Charge transfer with four strictly correlated electrons on 7 sites of a simple cubic lattice

A finite lattice model has four electrons, at most one per site. The sites are A (0,0,0), B (0,1,0), C (2,0,0), D (2,0,1), E (3,0,1), F (2,1,1), G (2,0,2). The Coulomb pair energy 120/r is rounded to w = 120, 85, 60, 54, 49, 42, 40, 38, 36 at squared distances r² = 1, 2, 4, 5, 6, 8, 9, 10, 11. For 0 ≤ x ≤ 0.6 the mean occupations are ρ = A 0.9 − x, B 0.6, C 1 − x, D 0.3 + x, E 0.3, F 0.5, G 0.4 + x. A plan is a mixture of configurations (lists of occupied sites) with these means, and V(x) is the least mean repulsion of any plan.

The pair energies are
    B  C   D   E   F   G
A 120 60  54  38  49  42
B     54  49  36  54  40
C        120  85  85  60
D            120 120 120
E                 85  85
F                     85

Lower bounds. For a potential u on the sites, let c be the least of repulsion minus summed u over the 35 configurations. Averaging over a plan gives V(x) ≥ c + Σ u_i ρ_i(x), a line of slope u_D + u_G − u_A − u_C. Each u below is optimal at the stated x, and a configuration that attains c is in brackets.
1. At x = 0, u = (33, 30, 61, 85, 21, 39, 0) has c = 457 − 209 = 248 (ABCD) and Σuρ = 160 − 9x, so V ≥ 408 − 9x.
2. At x = 0.6, u = (2, 0, 103, 196, 110, 128, 114) has c = 466 − 436 = 30 (ADEF) and Σuρ = 306.2 + 205x, so V ≥ 336.2 + 205x.
3. Lines 1 and 2 cross at x ≈ 0.34, where u = (3, 0, 25, 114, 28, 49, 32) has c = 417 − 145 = 272 (ABDE) and Σuρ = 107.6 + 118x, so V ≥ 379.6 + 118x.
4. Lines 1 and 3 cross at x ≈ 0.22, where u = (14, 11, 61, 104, 21, 39, 0) has c = 457 − 190 = 267 (ABCD) and Σuρ = 137.2 + 29x, so V ≥ 404.2 + 29x.
5. Lines 2 and 3 cross at x ≈ 0.50, where u = (2, 0, 24, 114, 28, 49, 32) has c = 417 − 144 = 273 (ABDE) and Σuρ = 105.7 + 120x, so V ≥ 378.7 + 120x.
6. Lines 3 and 4 cross at x ≈ 0.28, where u = (3, 0, 50, 114, 31, 49, 10) has c = 417 − 148 = 269 (ABDE) and Σuρ = 124.7 + 71x, so V ≥ 393.7 + 71x.

Upper bounds. At both ends, and wherever the highest line changes, a plan attains it:
x = 0: 0.3 ABCD + 0.3 ACFG + 0.2 ABCE + 0.1 ACEF + 0.1 BCFG costs 0.3·457 + 0.3·381 + 0.2·393 + 0.1·402 + 0.1·378 = 408.
Lines 1 and 4, x = 3.8/38 = 0.1: 0.3 ABCD + 0.3 ACFG + 0.1 ABDE + 0.1 ACEF + 0.1 BCEG + 0.1 BCFG costs 0.3·457 + 0.3·381 + 0.1·417 + 0.1·402 + 0.1·360 + 0.1·378 = 407.1.
Lines 4 and 6, x = 10.5/42 = 0.25: 0.35 ACFG + 0.25 ABDE + 0.25 BCDG + 0.05 ACEF + 0.05 BCDF + 0.05 BCFG costs 0.35·381 + 0.25·417 + 0.25·443 + 0.05·402 + 0.05·482 + 0.05·378 = 411.45.
Lines 6 and 3, x = 14.1/47 = 0.3: 0.3 ACFG + 0.3 BCDG + 0.2 ABDE + 0.1 ADEF + 0.1 BCFG costs 0.3·381 + 0.3·443 + 0.2·417 + 0.1·466 + 0.1·378 = 415.
Lines 3 and 5, x = 0.9/2 = 0.45: 0.45 BCDG + 0.15 ADFG + 0.15 AEFG + 0.1 ADEF + 0.1 BCFG + 0.05 ABDE costs 0.45·443 + 0.15·470 + 0.15·384 + 0.1·466 + 0.1·378 + 0.05·417 = 432.7.
Lines 5 and 2, x = 42.5/85 = 0.5: 0.5 BCDG + 0.2 AEFG + 0.1 ADEF + 0.1 ADFG + 0.1 BDFG costs 0.5·443 + 0.2·384 + 0.1·466 + 0.1·470 + 0.1·468 = 438.7.
x = 0.6: 0.3 ADFG + 0.3 BCDG + 0.2 BDEG + 0.1 BDFG + 0.1 CEFG costs 0.3·470 + 0.3·443 + 0.2·450 + 0.1·468 + 0.1·485 = 459.2.
Mixing neighbouring plans attains it in between, so V is exact throughout. Its greatest sag below its end-to-end chord is 18.6, and relative to that the largest gap was 76% with 2 lines, 25% with 3 and 6.0% with 4 or 5.

At a kink two potentials are optimal, so their difference stops a combination of counts n from fluctuating:
x | slope | in every optimal plan
0.1 | −9 → 29 | n(D) − n(AB) = −1
0.25 | 29 → 71 | n(ABC) = 2
0.3 | 71 → 118 | 22n(G) − 3n(E) − 25n(C) = −3, and also n(CE) = 1
0.45 | 118 → 120 | n(AC) = 1
0.5 | 120 → 205 | 82n(AB) + 3n(CF) = 85
For any bias b between 120 and 205, V(x) − bx is least at x = 0.5.